Young-diagram inequalities for an SU(4) strip with three sites, two triangles and one square per cell

For each n ∈ ℤ, the sites aₙ, bₙ and cₙ have four states (colours), P swaps two sites, and

H = Σₙ [P(aₙ, bₙ) + 4 [P(aₙ, cₙ) + P(aₙ, bₙ₊₁) + P(bₙ, aₙ₊₁) + P(bₙ, cₙ₊₁) + P(cₙ, bₙ₊₁)]].

Bound the ground-state energy per cell, e, in exact rationals.

Bounds are rounded outwards (lower ones down, upper ones up), but values after ≈ are rounded to the nearest. The gap and percentages come from the printed bounds.

Averaged over n, let x = ⟨P(aₙ, bₙ)⟩, y = ⟨P(aₙ, cₙ)⟩, z = ⟨P(aₙ, bₙ₊₁) + P(bₙ, aₙ₊₁)⟩/2 and u = ⟨P(bₙ, cₙ₊₁) + P(cₙ, bₙ₊₁)⟩/2, so that e = x + 4y + 8z + 8u. A block here is two groups of sites, with one coupling inside each and one between them. The sum P(A) of all swaps in a group equals Σ(column − row) over the boxes of its Young diagram, which has at most four rows and is written by row lengths. The swaps across are P(A; B) = P(A ∪ B) − P(A) − P(B), and α⊗β → γ gives the diagrams of A, B and A ∪ B. A block's lowest level, averaged over its images under the lattice's symmetries, is a linear inequality on the means, and a linear program combines these.

Single bonds give x ≥ −1, y ≥ −1, z ≥ −1 and u ≥ −1, so e ≥ −1 − 4 − 8 − 8 = −21. Such blocks of three or four gain nothing in x, y, z and u alone.

Blocks of five sites:
- P(b₁, b₂, c₂, b₃; a₂) is least for [211]⊗[1] → [2111], at −5 + 2 = −3, so x + y + 2z ≥ −3 (the last optimum had −4).
- P(c₁, a₂, a₃, c₃; b₂) is least for [211]⊗[1] → [2111], at −5 + 2 = −3, so x + z + 2u ≥ −3 (was −4).
- P(a₁, c₁, a₃, c₃; b₂) is least for [211]⊗[1] → [2111], at −5 + 2 = −3, so z + u ≥ −3/2 (was −2).
Then e = (1/3)(x + y + 2z) + (2/3)(x + z + 2u) + (11/3)y + (20/3)(z + u) ≥ −1 − 2 − 11/3 − 10 = −50/3 ≈ −16.6667. An optimal point is x = −2/3, y = −1, z = −2/3, u = −5/6.

Blocks of six sites:
- P(a₁, c₁, a₂, a₃, c₃; b₂) is least for [221]⊗[1] → [2211], at −5 + 2 = −3, tied with [311]⊗[1] → [3111], so x + 2z + 2u ≥ −3 (was −11/3).
Then e = (x + 2z + 2u) + 4y + 6(z + u) ≥ −3 − 4 − 9 = −16. An optimal point is x = 0, y = −1, z = −2/3, u = −5/6.

All two-group blocks of up to six among nine consecutive sites (ordered a₁, b₁, c₁, a₂, …), with 18 unknowns, stay at −16.

From above, take products of antisymmetrized blocks. A swap is −1 inside one, and between blocks its mean is the chance of equal colours. Periods of 1, 2, 3 and 4 cells were searched.
- Single sites, repeated every cell: give colour 1 to a₁, colour 2 to b₁ and colour 3 to c₁. Then x = 0, y = 0, z = 0 and u = 0, so e ≤ 0.
- Pairs, repeated every three cells: antisymmetrize a₂c₂ in colours {1, 2}, b₂a₃ in colours {1, 2}, b₃c₄ in colours {3, 4} and c₃b₄ in colours {3, 4}; give colour 1 to a₁. Then x = (2×0 + 1/2)/3 = 1/6, y = (2×0 − 1)/3 = −1/3, z = (4×0 − 1 + 1/2)/6 = −1/12 and u = (4×0 − 2×1)/6 = −1/3, so e ≤ −9/2 = −4.5.
- Up to four sites, repeated every three cells: antisymmetrize b₁a₂c₂ in colours {1, 2, 3}, b₂a₃c₃ in colours {1, 3, 4} and b₃a₄c₄ in colours {1, 2, 4}. Then x = 2/9, y = −1, z = (−3×1 + 3×2/9)/6 = −7/18 and u = (3×2/9 − 3×1)/6 = −7/18, so e ≤ −10.

Numerically, weighted clusters of 8 sites certify e ≥ −19.778 (0.6 s for the best cluster tried), and a matrix-product state of bond dimension 32 certifies e ≤ −12.604 (16 s). The gap between the rational bounds −16 and −10 is 6.00, about 34% of the best upper bound's depth below the infinite-temperature energy of 5.25.

The matrix-product state has x = 0.202, y = −0.990, z = −0.558 and u = −0.548 (uncertified).

With coupling J on the y, z and u bonds, e = x + Jy + 2Jz + 2Ju. The inequalities above give:

J | optimal x, y, z, u | e ≥
0 to 1 | −1, −1, −1/2, −1/2 | −1 − 3J
1 to 8 | 0, −1, −2/3, −5/6 | −4J